Lower bounds from smaller clusters, for a biexciton with hole masses 5 and 3 and electron masses 1.5 and 1 in a plane

Four point charges move in a continuous plane, with H = Σ pᵢ²/2mᵢ + Σᵢ<ⱼ qᵢqⱼ/rᵢⱼ and ħ = 1. Particles 1 to 4 have charges +1, +1, −1, −1 and masses 5, 3, 1.5, 1. E is the bottom of the spectrum, at zero total momentum. Labels such as 13 name groups of particles. Bound E by splitting H.

Bounds are rounded outwards (lower ones down, upper ones up). Gaps, and percentages of them, come from the printed numbers.

If H is split into pieces, E is at least the sum of their ground energies. An attraction −g/r with kinetic energy νk²/2, where the momentum k is conjugate to the separation, has the ground energy −2g²/ν. An isolated pair has ν = 1/mᵢ + 1/mⱼ:
attracting pairs | g | ν | energy alone
13 | 1 | 13/15 | −30/13
14 | 1 | 1.2 | −5/3
23 | 1 | 1 | −2
24 | 1 | 4/3 | −1.5

Drop the repulsions (12, 34) and divide each particle's kinetic energy equally among its attractions. Rounded down, the pairs get ν₁₃ = 13/30; ν₁₄ = 0.6; ν₂₃ = 0.5; ν₂₄ = 2/3, so E ≥ −2[1/(13/30) + 1/0.6 + 1/0.5 + 1/(2/3)] ≥ −14.949. Better, particle 1 gives 0.74 to 13 and 0.26 to 14; 2 gives 0.85 to 23 and 0.15 to 24; 3 gives 0.6 to 13 and 0.4 to 23; 4 gives 0.5 to 14 and 0.5 to 24. Then ν₁₃ = 0.548; ν₁₄ = 0.552; ν₂₃ = ν₂₄ = 0.55, and E ≥ −2[1/0.548 + 1/0.552 + 2 × 1/0.55] ≥ −14.546.

At zero total momentum p₁ can be eliminated, and any combination Σcₙpₙ with cⱼ − cᵢ = 1 (and c₁ = 0) is conjugate to the separation of i and j. A semidefinite program picks
k₁₃ = 0.446p₂ + p₃ + 0.261p₄, ν₁₃ = 0.666
k₁₄ = 0.317p₂ + 0.18p₃ + p₄, ν₁₄ = 0.804
k₂₃ = −0.527p₂ + 0.473p₃ − 0.171p₄, ν₂₃ = 0.721
k₂₄ = −0.377p₂ − 0.116p₃ + 0.623p₄, ν₂₄ = 0.841
To three decimals, Σνk² is 0.533p₂² + 0.865p₃² + 1.197p₄² + 0.4p₂·p₃ + 0.4p₂·p₄ + 0.399p₃·p₄, and twice the kinetic energy is 0.533p₂² + 0.867p₃² + 1.2p₄² + 0.4p₂·p₃ + 0.4p₂·p₄ + 0.4p₃·p₄. Unrounded, the latter minus the former is positive semidefinite. So E ≥ −2[1/0.666 + 1/0.804 + 1/0.721 + 1/0.841] ≥ −10.643.

A triple can also keep part of a repulsion. Each takes a positive part of the kinetic form, which fixes its three ν (rounded here, with their shares of the isolated values; the rest of each is spent in triples that lack that pair). Its energy is at least inf (hφ)/φ for its Hamiltonian h and any φ > 0 (Barta). Here log φ is a polynomial of 255 terms in compactified distances, and Bernstein expansions verify the infimum. With optimized shares:
134: potential −0.4/r₁₃ − 0.54/r₁₄ + 0.55/r₃₄, with ν₁₃ = 0.2981 (34%), ν₁₄ = 0.4906 (41%), ν₃₄ = 0.2035 (12%). Its pair 14 alone would have −1.189, and the triple is above −1.2100.
234: potential −0.32/r₂₃ − 0.47/r₂₄ + 0.45/r₃₄, with ν₂₃ = 0.2718 (27%), ν₂₄ = 0.4890 (37%), ν₃₄ = 0.1255 (7.5%). Its pair 24 alone would have −0.9035, and the triple is above −0.9220.
123: potential −0.6/r₁₃ − 0.68/r₂₃ + 0.63/r₁₂, with ν₁₃ = 0.5434 (63%), ν₂₃ = 0.6752 (68%), ν₁₂ = 0.0868 (16%). Its pair 23 alone would have −1.370, and the triple is above −1.8090, by a smaller φ of 71 terms.
124: potential −0.46/r₁₄ − 0.53/r₂₄ + 0.37/r₁₂, with ν₁₄ = 0.6033 (50%), ν₂₄ = 0.7079 (53%), ν₁₂ = 0.0450 (8.4%). Its pair 24 alone would have −0.7936, and the triple is above −1.1988, by a smaller φ of 71 terms.
So E ≥ −1.2100 − 0.9220 − 1.8090 − 1.1988 ≥ −5.140.

From above, 200 correlated Gaussians give E ≤ −4.168, in ball arithmetic. Relative to that energy:
pieces | E ≥ | gap | seconds
pairs, equal shares | −14.949 | 259% | –
pairs, tuned shares | −14.546 | 249% | –
pairs, mixed momenta | −10.643 | 155% | 0.03
triples | −5.140 | 23% | 350
Thus −5.140 ≤ E ≤ −4.168, from the row for triples. Triples close 85% of the gap that pairs leave.

The rest is uncertified. The triples' own trial energies add up to −4.891, so up to about 26% of their gap comes from bounding them, and the rest from the splitting. With the repulsions dropped, the best triples would give about −10.1. In the Gaussian state the repulsion is 1.70 (12) and 1.63 (34), or 51% of the pairs' gap of 6.475. Each triple's mean in that state exceeds its bound. The last column is the loss, relative to |E|, of the best splitting without that triple and its copies.
triple | mean | excess, over all copies | loss without it
134 | −0.9582 | 0.2518 | 11%
234 | −0.6798 | 0.2422 | 8.4%
123 | −1.5513 | 0.2577 | 24%
124 | −0.9796 | 0.2192 | 9.4%

The relaxations' optimal ⟨1/r⟩, beside the Gaussian state's:
pairs | coupling | pairs' optimum | triples' optimum | Gaussians
12 | +1 | dropped | 1.6 | 1.70
13 | −1 | 6.01 | 3.6 | 3.64
14 | −1 | 4.98 | 2.9 | 2.55
23 | −1 | 5.55 | 3.2 | 2.93
24 | −1 | 4.76 | 2.8 | 2.55
34 | +1 | dropped | 1.2 | 1.63